A donor with mass ratio 2, m = 1, odd in z: finding a lower bound with a short, complete proof

An electron moves at distance r from a charge 1 fixed at the origin, and at distance ρ from the z axis. Its mass is 2 along z and 1 across, so throughout, the z terms of ∇² and of products of gradients are divided by 2. E is the lowest level with angular momentum 1 about the z axis that is odd in z. In the crystal's effective atomic units
  H = −∇²/2 + V, with V = −1/r.
A large variational calculation gives a computed E, which guides the searches but is not used in the proofs. The task is to prove a lower bound without a basis set, and to find an upper bound.

The configurations are 0 ≤ ρ ≤ r. The lowest state is unique and has no nodes beyond those that its symmetry forces, so it is χ times a function of r and ρ, where χ = (x + iy)z. As ∇²χ = 0, ∇²(χf) = χΔf, where Δf = ∇²f + 2∇χ·∇f/χ. Then
  |∇r|² = 1/2 + ρ²/(2r²), |∇ρ|² = 1, ∇r·∇ρ = ρ/r, Δr = 5/r − ρ²/(2r³), Δρ = 3/ρ.

The local energy of φ = χ exp(−S) is
  W = Hφ/φ = V + ΔS/2 − |∇S|²/2.
For any state ψ of this form, integration by parts gives ⟨ψ|H − W|ψ⟩ = ∫|∇ψ − ψ∇φ/φ|²/2 ≥ 0, so E ≥ inf W (Barta's inequality). Here S must be finite inside the region. It may have cusps, but no kink across a surface, which would add a delta function to W. To be checked by hand, the proof must be short, so allow at most 20 terms in the numerator of W minus a constant, as one fraction in r and ρ. Limits are for ε → 0⁺. Proved bounds are rounded outwards, the window comes from the printed bounds, and its percentage is rounded up.

A beam search adds simple terms to S one at a time, within that limit, with constants sized from the variational calculation. At each step it keeps up to three forms of S, judged by their gap to the computed E and the length of the numerator, and in all it tries about 40. The steps below retrace the winning form, and show in hindsight that all but the last fall short of the final bound. Each new term is compared with others that are picked afterwards, from those that do clearly worse, or from the best few of those that are too long for the search.

Start with S = αr, for which
  W = (5α − 2)/(2r) − αρ²/(4r³) − α²/4 − α²ρ²/(4r²).
A search over simple configurations finds one that bounds inf W from above.
  At r = 5, ρ = 5 (perpendicular to the axis), W is W₁ = −α²/2 + 9α/20 − 1/5.
So inf W ≤ W₁ = −79/800 − (20α − 9)²/800. Whatever the coefficients, that is at most −0.098.

Some candidates for a term βf, with all the coefficients optimized (computed):
  f | terms in the numerator | best β | inf W
  ρ⁴/r³ | 10 | −0.11 | −0.0881
  ρ⁶/r⁵ | 12 | −0.073 | −0.0888
  ρ²/(10 + ρ) | 21 | −0.086 | −0.0942
  ρ | 6 | no gain (meaning under about 1% of what is left to gain)
The winning form has f = ρ⁴/r³, for which Δf = 24ρ²/r³ − 33ρ⁴/r⁵ + 15ρ⁶/(2r⁷), so that S = αr + βρ⁴/r³.
The optimum has α ≈ 0.525 and β ≈ −0.105. To leave room to round the coefficients, aim for E ≥ −0.09.

Round the coefficients to fractions one at a time, optimizing the rest again. Repeat with larger denominators, and keep the shortest proof found. With S = 13r/25 − ρ⁴/(10r³),
  ∂S/∂r = 13/25 + 3ρ⁴/(10r⁴)
  ∂S/∂ρ = −2ρ³/(5r³)
  ΔS = 13/(5r) − 133ρ²/(50r³) + 33ρ⁴/(10r⁵) − 3ρ⁶/(4r⁷)
Multiply W + 0.09 by D = 10000r¹⁰, which is positive, one part at a time:
  D(V + 0.09) = 900r¹⁰ − 10000r⁹
  DΔS/2 = 13000r⁹ − 13300r⁷ρ² + 16500r⁵ρ⁴ − 3750r³ρ⁶
  D|∇S|²/2 = (26r⁴ + 15ρ⁴)²(r² + ρ²) − 80r²ρ⁴(26r⁴ + 15ρ⁴) + 800r⁴ρ⁶
    = 676r¹⁰ + 676r⁸ρ² − 1300r⁶ρ⁴ + 1580r⁴ρ⁶ − 975r²ρ⁸ + 225ρ¹⁰
  N = D(W + 0.09) = 3000r⁹ − 13300r⁷ρ² + 16500r⁵ρ⁴ − 3750r³ρ⁶ + 224r¹⁰ − 676r⁸ρ² + 1300r⁶ρ⁴ − 1580r⁴ρ⁶ + 975r²ρ⁸ − 225ρ¹⁰
Put ρ = rv, with r ≥ 0 and 0 ≤ v ≤ 1. Then
  N = r⁹N₁
  N₁ = 3000 + 224r − 13300v² − 676rv² + 16500v⁴ + 1300rv⁴ − 3750v⁶ − 1580rv⁶ + 975rv⁸ − 225rv¹⁰
    = 50N₂ + rN₃
  N₂ = 60 − 266v² + 330v⁴ − 75v⁶
    Its terms come closest to cancelling near v² = 0.48, so try simple squares, including some that are small there, and choose among them by linear programming:
    = 2(9 − 19v²)²/5 + 94(1 − 2v²)²(1 − v²)/5 + 44(1 − 2v²)²/5 + v⁶/5
  N₃ = 224 − 676v² + 1300v⁴ − 1580v⁶ + 975v⁸ − 225v¹⁰ = 224(1 − v²)⁵ + 444v²(1 − v²)⁴ + 836v⁴(1 − v²)³ + 504v⁶(1 − v²)² + 131v⁸(1 − v²) + 18v¹⁰
In the final forms, every term is a product of squares and of factors that are nonnegative in the allowed ranges, so W ≥ −0.09 everywhere, and E ≥ −0.09.

For an upper bound, try ψ = χP exp(−S), with S = αr and P a polynomial. With the parameters optimized (computed), a constant polynomial gives −0.0707.
For one more term in it, eight candidates are tried. The best, and a few of those that do clearly worse, would give:
  ρ²: −0.0729
  r²: −0.0707
  r² − ρ²: −0.0722
  rρ²: −0.0720
Keep ρ².

Take S = 5r/9 and P = 38 + ρ². By the variational principle E ≤ ⟨WP² + |∇P|²/2⟩/⟨P²⟩, where ⟨X⟩ is the mean of X with weight |χ|² exp(−2S). Here
  W = V + ΔS/2 − |∇S|²/2 = 7/(18r) − 5ρ²/(36r³) − 25/324 − 25ρ²/(324r²)
  P² = 1444 + 76ρ² + ρ⁴
  |∇P|²/2 = 2ρ²
Averaged over directions with weight |χ|², ρ² → 4r²/7, ρ⁴ → 8r⁴/21 and ρ⁶ → 64r⁶/231. The radial integral has the weight r⁶, with r from 0 to ∞. Every integrand is then a polynomial times an exponential, and ∫rⁿ exp(−kr) = n!/kⁿ⁺¹. This gives ⟨1/r⟩ = 5/27, ⟨ρ²/r³⟩ = 20/189, ⟨ρ²/r²⟩ = 4/7, ⟨ρ²/r⟩ = 18/5, ⟨ρ⁴/r³⟩ = 12/5, ⟨ρ⁴/r²⟩ = 432/25, ⟨ρ²⟩ = 648/25, ⟨ρ⁴/r⟩ ≈ 140.0, ⟨ρ⁶/r³⟩ ≈ 101.8, ⟨ρ⁶/r²⟩ ≈ 916.2 and ⟨ρ⁴⟩ ≈ 1260.
With the exact means, ⟨P²⟩ ≈ 4674 and ⟨WP² + |∇P|²/2⟩ ≈ −340.3, which proves E ≤ −0.0728.

Together, −0.09 ≤ E ≤ −0.0728, a window of 0.0172. The continuum for this symmetry starts at 0, so the state is bound, and the window is at most 24% of its binding energy.